Barta bounds for the 2pπ level of NaF¹⁹⁺ at R = 0.8

An electron in ℝ³ has H = −½Δ − 11/r_A − 9/r_B in atomic units, with A and B fixed 0.8 apart. With ξ = (r_A+r_B)/0.8 and η = (r_B−r_A)/0.8, 2pπ is ρe^(iφ)f(ξ)g(η), in cylindrical ρ and φ, where f has no node and g has no node. We enclose its energy E without any integral.

Bounds are rounded outwards (lower ones down, upper ones up). Gaps come from the printed bounds.

The atomic ψ = ρe^(iφ)exp(−(11/2)r_A) has Hψ/ψ = −121/8 − 9/r_B, which has no floor. With both cusps, ρe^(iφ)exp(−(11/2)r_A − (9/2)r_B) has Hψ/ψ = −101/4 − (99/4)cos θ, where AB subtends θ at the electron, so −50 ≤ E ≤ −1/2.

For E = −(25/8)p², 2r_Ar_B(H−E) acts on fg as the sum of
X = −(ξ²−1)∂² − 4ξ∂ + p²(ξ²−1) − 16ξ and Y = −(1−η²)∂² + 4η∂ + p²(1−η²) − 1.6η.
X's lowest eigenvalue α and Y's lowest β grow with p and cancel at 2pπ, so α + β ≥ 0 at some p proves E ≥ −(25/8)p². By Barta's inequality they lie within the ranges of Xf/f and Yg/g for positive trial functions.

From below, take p = 2.925, t = (ξ−1)/(ξ+1) in [0,1), and f = (ξ+1)^(0.74) e^(−2.925ξ)h(t). Then Xf/f has the term (5.85×2.74 − 16)ξ ≥ 0.029, and the rest is −5.809 − 1.2876t − [t(1−t)²h″ + (2 − 12.22t − 1.48t²)h′]/h. Put h = exp(∫v dt) with v = 0.1. That makes the rest
−6.009 − 0.0756t + 0.168t² − 0.01t³,
whose turning and end values are −6.0090 at t = 0, −6.0176 at 0.23 and −5.9266 at 1. Adding the ξ term's 0.029, α ≥ −5.989.
Put g = exp(∫v dη) with v = 0.69 + 1.86η − 0.65η². Then Yg/g = 8.5556 − 1.6η − 8.5556η² − (1−η²)(2.3361 + 1.2668η + 2.5626η² − 2.418η³ + 0.4225η⁴) + 4η(0.69 + 1.86η − 0.65η²)
= 6.2195 − 0.1068η − 1.3421η² + 1.0848η³ + 2.1401η⁴ − 2.418η⁵ + 0.4225η⁶,
whose turning and end values are 8.8800 at η = −1, 6.0164 at −0.52, 6.2216 at −0.04, 6.0143 at 0.64, 6.0292 at 0.87 and 6.0000 at 1. So β ≥ 6.000, α + β ≥ 0.011, and E ≥ −(25/8)(2.925)² ≥ −26.74. Here and below, coefficients are shown rounded, but each step and value uses the exact ones.

From above, take p = 2.89, and f = (ξ+1)^(0.76) e^(−2.89ξ)h(t). Then Xf/f has the term (5.78×2.76 − 16)ξ ≤ −0.0472, and the rest is −5.9128 − 1.3376t − [t(1−t)²h″ + (2 − 12.04t − 1.52t²)h′]/h. Put h = exp(∫v dt) with v = 0.1. That makes the rest
−6.1128 − 0.1436t + 0.172t² − 0.01t³,
whose turning and end values are −6.1128 at t = 0, −6.1435 at 0.43 and −6.0944 at 1. Adding the ξ term's −0.0472, α ≤ −6.141.
Put g = exp(∫v dη) with v = 0.91 + 1.5η − 0.52η². Then Yg/g = 8.3521 − 1.6η − 8.3521η² − (1−η²)(2.3281 + 1.69η + 1.3036η² − 1.56η³ + 0.2704η⁴) + 4η(0.91 + 1.5η − 0.52η²)
= 6.024 + 0.35η − 1.3276η² + 1.17η³ + 1.0332η⁴ − 1.56η⁵ + 0.2704η⁶,
whose turning and end values are 6.0400 at η = −1, 5.2636 at −0.73, 6.0516 at 0.18, 6.0330 at 0.54, 6.0382 at 0.74 and 5.9600 at 1. So β ≤ 6.052, α + β ≤ −0.089, and E ≤ −(25/8)(2.89)² ≤ −26.10.

At p = 2.925, α's floor −5.989 becomes −7.07 without the coefficient 0.1. At p = 2.925, β's floor 6.000 becomes 3.24 without the coefficient 0.69, −1.44 without the coefficient 1.86 and 5.49 without the coefficient −0.65. Without (ξ+1)^(0.74), Xf/f would fall like −4.3ξ and give no bound.

Tuning p and the polynomials in the two exponents, of the listed degrees in t and η, gives these bounds on E. It starts from a fit to the finite-difference results below. The slack is how far the floors lie under α and β at the true p.
degrees | lower | upper | gap/(−E) | slack under α, β | time
0, 0 | −58.6 | −22.4 | 137% | 1, 8 | 3 ms
0, 1 | −50.1 | −24.8 | 95% | 1, 6 | 30 ms
1, 2 | −27.4 | −25.9 | 5.7% | 0.001, 0.4 | 70 ms
1, 3 | −26.67 | −26.33 | 1.3% | 0.001, 0.09 | 80 ms
2, 4 | −26.65 | −26.38 | 1.0% | 0.0001, 0.07 | 80 ms
3, 6 | −26.525 | −26.494 | 0.12% | <10⁻⁶, 0.01 | 0.1 s
4, 8 | −26.5083 | −26.5053 | 0.011% | <10⁻⁶, 0.0007 | 0.1 s

Finite differences, uncertified, give E ≈ −26.5070 and α = −β ≈ −6.054. At degree 3, the best Yg/g touches its floor at −0.51 (weight 0.36), 0.62 (weight 0.59) and 1.00 (weight 0.05), the weights being the Lagrange multipliers of the search for the highest floor. As a distribution these have ⟨η⟩ = 0.23 and ⟨η²⟩ = 0.37, against the true 0.36 and 0.34.